Particular solutions in a notched heptagon

The vertices are A(0, 0), B(2, 0), C(7, 1), D(1, 3), E(7, 2), F(3, 5) and G(0, 4), anticlockwise. Enclose the lowest eigenvalues of the continuum −∇² with hard walls.

Bounds are rounded outwards (lower ones down, upper ones up), and the relative error ε is rounded up.

In polar coordinates about a corner, with θ = 0 on the next side and continuous across the polygon, write [ν] = J_ν(1.41r) sin νθ. If ν is a multiple of 180°/angle, this vanishes on both adjacent sides. The sum u of the terms below solves −∇²u = 1.41²u exactly, and is fitted to be small on the walls. Every fit starts from an accurate finite-element estimate of the level.

corner | angle | terms | r, θ at (1.5, 1.5) | value there
A | 90° | 0.66[2] | 2.121, 45.0° | 0.321
B | 168.69° | −0.39[1.067] + 0.71[2.134] − 0.58[3.201] | 1.581, 97.1° | −0.270
C | 29.74° | −4.07[6.051] | 5.523, 13.2° | −1.403
D | 351.03° | 0.17[0.513] + 0.38[1.026] + 0.99[1.538] − 1.07[2.051] − 0.14[2.564] + 0.47[3.077] + 0.6[3.589] | 1.581, 297.9° | 0.698
E | 27.41° | −3.69[6.568] | 5.523, 42.1° | 1.242
F | 124.70° | −1.34[1.444] + 0.21[2.887] | 3.808, 48.4° | 0.383
G | 108.43° | −0.45[1.660] + 0.27[3.320] | 2.915, 31.0° | 0.031

side | u at its midpoint, corner by corner | proved bound on its size along the side
AB | −0.224 + 0.223 − 0.063 − 0.016 + 0.104 = 0.024 | 0.041
BC | −0.043 − 0.158 − 0.110 + 0.285 − 0.020 = −0.046 | 0.051
CD | −0.153 + 0.049 + 0.113 − 0.073 + 0.122 = 0.058 | 0.065
DE | −0.186 + 0.046 + 0.307 − 0.314 + 0.084 = −0.063 | 0.068
EF | 0.031 − 0.176 − 0.109 + 0.179 + 0.089 = 0.014 | 0.024
FG | −0.124 + 0.128 + 0.720 + 0.474 − 1.221 = −0.023 | 0.044
GA | −0.412 − 0.021 − 0.360 + 0.505 + 0.290 = 0.002 | 0.049

On the disc of radius 1.25 about (1.5, 1.5), the angular mean of u is 1.002 J₀(1.41r), whose square integrates to 1.002²π×1.25²(J₀² + J₁²), with J₀ = 0.362 and J₁ = 0.581 at the rim. So ‖u‖ ≥ 1.51. Then ε = (wall maximum)√area/‖u‖ ≤ 0.068√22/1.51 ≤ 0.22, and Moler–Payne puts a level between 1.41²/(1 ± ε), in [1.62, 2.55]. It is λ₁, since finite elements prove λ₂ ≥ 3.19. Longer sums, with the wavenumber refitted, give:

terms | relative error ε | lower | upper | time
24 | 0.070 | 1.92 | 2.22 | 0.6 s
32 | 0.0092 | 2.048 | 2.087 | 0.8 s
40 | 0.0020 | 2.0633 | 2.0717 | 1.0 s
48 | 0.0017 | 2.0639 | 2.0710 | 1.2 s

With one corner left out and all 40 terms placed at the others, ε is useless without D (ν = 0.513), 0.057 without B (ν = 1.067), 0.0067 without G (ν = 1.660), 0.0021 without A (ν = 2), 0.0021 without C (ν = 6.051), 0.0020 without E (ν = 6.568) and 0.0019 without F (ν = 1.444).

Higher levels are enclosed in the same way, and numbered by finite-element bounds on their neighbours.

level | the one before ≤ | the next ≥ | ε, 48 terms | enclosure
2 | 2.07 | 3.71 | 0.0033 | 3.222 to 3.244
3 | 3.24 | 5.11 | 0.0029 | 3.767 to 3.790
4 | 3.78 | 5.56 | 0.012 | 5.21 to 5.34